The ground-state spin of Cr₁₄ as a heptagonal antiprism

All 14 sites are Cr³⁺ (s = 3/2). H = Σ J Sᵢ·Sⱼ over 28 bonds (model values, cm⁻¹):
J = 16 on the path 1–2–…–14, 1–7, 1–8, 1–9, 2–9, 2–10, 3–10, 3–11, 4–11, 4–12, 5–12, 5–13, 6–13, 6–14, 7–14, 8–14
Without diagonalizing, which total spin from 0 to 21 has the least energy E(S)? M is the total Sᶻ.

Bounds, including those in the coupled state's steps, are rounded outwards (lower ones down, upper ones up) unless marked “about”. Differences and the percentage come from the printed bounds.

Lieb–Mattis fails on the loop 1–2–9–1, with its 3 antiferromagnetic bonds. A best collinear state turns 2, 4, 6, 8, 10, 12 down and frustrates 1–7, 1–9, 2–10, 3–11, 4–12, 5–13, 7–14, 13–14, for an energy −1008 + 2×288 = −432 and |M| = 3. Others tie with it at |M| = 0.

S(A) sums the spins on the sites A, and a ⊗ b → c gives the sizes of two spins and of their sum. In a coupled state Sᵢ acts as gᵢS(A) (projection theorem), with g = 1 at first. Joining A to B adds the energy K times the product S(A)·S(B), where K = Σ J gᵢgⱼ over the bonds between them:
  Align S(1,10) to 3: g = 1/2.
  Align S(2,11) to 3: g = 1/2.
  Align S(3,12) to 3: g = 1/2.
  Align S(4,13) to 3: g = 1/2.
  Align S(5,14) to 3: g = 1/2.
  Align S(6,8) to 3: g = 1/2.
  S(6,8) with S₇, 3 ⊗ 3/2 → 3/2: product (3.75 − 12 − 3.75)/2 = −6, K = 2×16×(1/2) = 16, energy −96; g scales by (12 − 6)/3.75 = 8/5 and −3/5.
  S(5,14) with S(6,7,8), 3 ⊗ 3/2 → 3/2: product (3.75 − 12 − 3.75)/2 = −6, K = 3×16×(1/2)×(4/5) + 16×(−3/5)×(1/2) = 14.4, energy −86.4; g scales by (12 − 6)/3.75 = 8/5 and −3/5.
  S(1,10) with S₉, 3 ⊗ 3/2 → 3/2: product (3.75 − 12 − 3.75)/2 = −6, K = 2×16×(1/2) = 16, energy −96; g scales by (12 − 6)/3.75 = 8/5 and −3/5.
  S(4,13) with S(5,6,7,8,14), 3 ⊗ 3/2 → 3/2: product (3.75 − 12 − 3.75)/2 = −6, K = 3×16×(1/2)×(4/5) + 16×(−12/25)×(1/2) = 15.36, energy −92.16; g scales by (12 − 6)/3.75 = 8/5 and −3/5.
  S(1,9,10) with S(2,11), 3/2 ⊗ 3 → 3/2: product (3.75 − 3.75 − 12)/2 = −6, K = 3×16×(1/2)×(4/5) + 16×(−3/5)×(1/2) = 14.4, energy −86.4; g scales by (3.75 − 6)/3.75 = −3/5 and 8/5.
  S(1,2,9,10,11) with S(4…8,13,14), 3/2 ⊗ 3/2 → 3: product (12 − 3.75 − 3.75)/2 = 2.25, K = 16×(−12/25)×(−27/125) + 16×(−12/25)×(36/125) + 16×(36/125)×(9/25) + 16×(4/5)×(4/5) < 11.346, energy < 25.53; g scales by 1/2 and 1/2.
  S(1,2,4…11,13,14) with S(3,12), 3 ⊗ 3 → 0: product (0 − 12 − 12)/2 = −12, K = 6×16×(2/5)×(1/2) + 2×16×(−6/25)×(1/2) = 15.36, energy −184.32.
So min E ≤ −2×96 − 2×86.4 − 92.16 + 25.53 − 184.32 = −615.75, with S = 0. A matrix-product state certifies E(0) ≤ −705.4. Any sector with a lower bound above that is out.

Split H − 92M into solvable pieces and their symmetry images, whose minima add up to a lower bound. M′ is a piece's own M:
  8 S₁·S₂ − 16M′ is least at 3/2 ⊗ 3/2 → 1: 8×(−2.75) − 16×1 = −38 [14 images]
  4 S(1,2,9)² − 20M′ is least at spin 3/2: 4×3.75 − 20×(3/2) = −15 [14 images]
Bonds in several pieces get their full J: 2×8 = 16 on 1–2, 1–8 (and bonds equivalent by symmetry). The pieces' fields total 3×20 + 2×16 = 92 on every site. Subtract the squares' s(s+1) terms, 630. The sum is −14×38 − 14×15 − 630 = −1372, so at M = S, E(S) ≥ −1372 + 92S. That reaches −705.4 at S ≈ 7.25, and excludes S ≥ 8.

A moment bound minimizes ⟨H⟩ requiring only ⟨O†O⟩ ≥ 0 for spin polynomials O of a given degree (at degree 3, scalars and vectors on connected sites), and that S² acts as S(S+1) in the moments used. Optimality adds two facts about a sector's lowest state: ⟨[H, Sᵢ·Sⱼ×Sₖ]⟩ = 0, and ⟨[O, [H, O]]⟩ ≥ 0 for O = Σ c Sᵢ·Sⱼ. Certified bounds on E(S) (costs are for S = 0), with a dash where one wasn't run:
S | multiplets | degree 1 (7 moments, <0.1 s) ≥ | degree 2 (194, 0.3 s) ≥ | + optimality (194, 0.3 s) ≥ | + degree 3 (1063, 3 s) ≥ | trial ≤
0 | 679,172 | −943.74 | −724.27 | −721.22 | −710.38 | −705.40
1 | 1,933,204 | −936.60 | −717.08 | −713.96 | −703.88 | −696.58
2 | 2,899,806 | −922.32 | −702.27 | – | – | –
3 | 3,464,006 | −900.90 | −679.83 | – | – | –
4 | 3,599,946 | −872.34 | −649.81 | – | – | –
5 | 3,365,362 | −836.65 | −612.24 | – | – | –
6 | 2,874,456 | −793.81 | −567.14 | – | – | –
7 | 2,260,856 | −743.83 | −514.48 | – | – | –
The spins not listed are already excluded.

Degree 1 removes none; degree 2 removes S = 2 to 7; optimality removes none; degree 3 removes S = 1. E(0) is enclosed to 4.98 cm⁻¹ (0.71% of 705.4). So the ground state has S = 0. The lowest level of another spin lies between −703.88 + 705.4 = 1.52 and −696.58 + 710.38 = 13.8 cm⁻¹ higher. In H − hM, no higher spin crosses before h = 1.52 cm⁻¹, about 1.6 T at g = 2 (0.9337 cm⁻¹ per tesla).

Uncertified, symmetrized ⟨Sᵢ·Sⱼ⟩ at S = 0 in the last relaxation (trial state in brackets), for one bond of each symmetry class: −2.51 (−2.49) on 1–2, −0.66 (−0.66) on 1–8.